A particle in a polyomino of 14 squares

· A · · ·
B C D E F
G H I J K
· L M N ·

A to N are unit squares. Bound the lowest eigenvalue λ of the continuum −∇² in the lettered region, with ψ = 0 on its walls. Which shared edges matter most to the lower bound?

Bounds are rounded outwards (lower ones down, upper ones up). Gaps, losses and percentages come from the printed bounds.

Enlarging the region lowers λ, so the enclosing 5×4 box gives λ ≥ π²(1/25 + 1/16) ≥ 1.011. Rounding it into a disc of the same area 14 also lowers it (Faber–Krahn), so λ ≥ 2.4048²π/14 ≥ 1.297. Along a wall-to-wall chord of length ℓ, the kinetic energy is at least π²/ℓ² per unit probability. Summed over the axis-parallel chords through a point, 1/ℓ² is 1/25 + 1/16 = 41/400 in C and H; 1/25 + 1/9 = 34/225 in D, E, I and J; 1/16 + 1/9 = 25/144 in L; 1/9 + 1/9 = 2/9 in M and N; 1/25 + 1/4 = 29/100 in B, F, G and K; 1/16 + 1 = 17/16 in A. So λ ≥ 41π²/400 ≥ 1.011.

The inscribed 3×3 rectangle CDEHIJLMN gives λ ≤ 2π²/9 ≤ 2.194. A better trial state mixes the normalized ground states of two rectangles, each extended by zero: u₁ on CDEHIJLMN (3×3, level 2.194) and u₂ on BCDEFGHIJK (5×2, level 2.863). Where they overlap, (∫uᵢuⱼ, ∫∇uᵢ·∇uⱼ) is (0.733, 1.10) for u₁u₂. These are rounded to the safe side, and ψ = 2u₁ + u₂ has ∫ψ² ≥ 7.932 and ∫|∇ψ|² ≤ 16.039, so λ ≤ 2.023.

Hersch's method gives each shared edge its own number p, and adds p∫ψ² over that edge to the energy on one side and −p∫ψ² on the other, which changes nothing in total. Each square then separates into intervals with these Robin coefficients at their ends (∞ at walls), and λ is at least the lowest square's level. The table gives each interval's two coefficients and its ground state, with rounded constants and coordinates measured within the square, and adds up the exact levels, each rounded down.

square | x ends: ground state | y ends: ground state | level ≥
A | (∞, ∞): sin(πx) | (−2.88, ∞): sinh(2.86(1−y)) | 9.869 − 8.187 = 1.682
B | (∞, −1.11): sinh(0.581x) | (−0.22, ∞): sin(1.42(1−y)) | −0.338 + 2.007 = 1.669
C | (1.11, 0.04): cos(0.921x − 0.88) | (−0.35, 2.88): sin(0.897(1−y) + 0.30) | 0.848 + 0.804 = 1.652
D | (−0.04, 0.3): cos(0.477x + 0.084) | (−0.47, ∞): sin(1.20(1−y)) | 0.227 + 1.431 = 1.658
E | (−0.3, 0.94): sin(0.542(1−x) + 0.52) | (−0.5, ∞): sin(1.17(1−y)) | 0.294 + 1.358 = 1.652
F | (−0.94, ∞): sin(0.422(1−x)) | (−0.45, ∞): sin(1.22(1−y)) | 0.177 + 1.479 = 1.656
G | (∞, −1.38): sinh(1.11x) | (∞, 0.22): sin(1.70y) | −1.231 + 2.888 = 1.657
H | (1.38, −0.29): sin(0.708x + 0.47) | (1.02, 0.35): cos(1.07y − 0.76) | 0.501 + 1.154 = 1.655
I | (0.29, 0.39): cos(0.801x − 0.35) | (0.65, 0.47): cos(1.01y − 0.57) | 0.641 + 1.017 = 1.658
J | (−0.39, 1.49): sin(0.614(1−x) + 0.39) | (0.98, 0.5): cos(1.13y − 0.71) | 0.377 + 1.278 = 1.655
K | (−1.49, ∞): sinh(1.27(1−x)) | (∞, 0.45): sin(1.81y) | −1.623 + 3.290 = 1.667
L | (∞, −0.34): sin(1.32x) | (∞, −1.02): sinh(0.245y) | 1.738 − 0.061 = 1.677
M | (0.34, 0.39): cos(0.829x − 0.39) | (∞, −0.65): sin(0.990y) | 0.687 + 0.979 = 1.666
N | (−0.39, ∞): sin(1.27(1−x)) | (∞, −0.98): sin(0.244y) | 1.622 + 0.059 = 1.681

Hence λ ≥ 1.652, set by C and E. Subdividing tightens this. Each row below uses the optimal p on its grid for the lower bound, and Rayleigh–Ritz with piecewise biquadratic functions for the upper one. Graded parts grow as 1:3:5:… from both ends.

parts per side | numbers p | functions | lower | upper | gap/upper | time
1 | 19 | 39 | 1.659 | 1.760 | 5.7% | 9 ms
2 equal | 94 | 189 | 1.692 | 1.748 | 3.2% | 20 ms
4 equal | 412 | 825 | 1.716 | 1.744 | 1.6% | 50 ms
8 equal | 1720 | 3441 | 1.729 | 1.742 | 0.75% | 0.2 s
8 graded | 1720 | 3441 | 1.7343 | 1.7403 | 0.34% | 0.2 s
16 graded | 7024 | 14049 | 1.7383 | 1.7401 | 0.10% | 0.9 s

The certificate's 1.652 closes 80% of the gap between Faber–Krahn's 1.297 and the upper bound 1.7401.

The undivided squares give 1.659 with optimal p. Here one edge at a time is held at p = 0, a plain Neumann cut, and the others are re-optimized.

edge | size of its best p | λ ≥ | loss
A–C | 2.88 | 1.496 | 0.163
G–H | 1.38 | 1.519 | 0.140
J–K | 1.50 | 1.530 | 0.129
H–L | 1.03 | 1.532 | 0.127
I–M | 0.65 | 1.540 | 0.119
J–N | 0.98 | 1.549 | 0.110
D–I | 0.47 | 1.580 | 0.079
B–C | 1.11 | 1.589 | 0.070
I–J | 0.39 | 1.602 | 0.057
E–J | 0.49 | 1.615 | 0.044
H–I | 0.29 | 1.622 | 0.037
C–H | 0.35 | 1.629 | 0.030
E–F | 0.93 | 1.634 | 0.025
M–N | 0.39 | 1.646 | 0.013

No other edge costs more than the last row.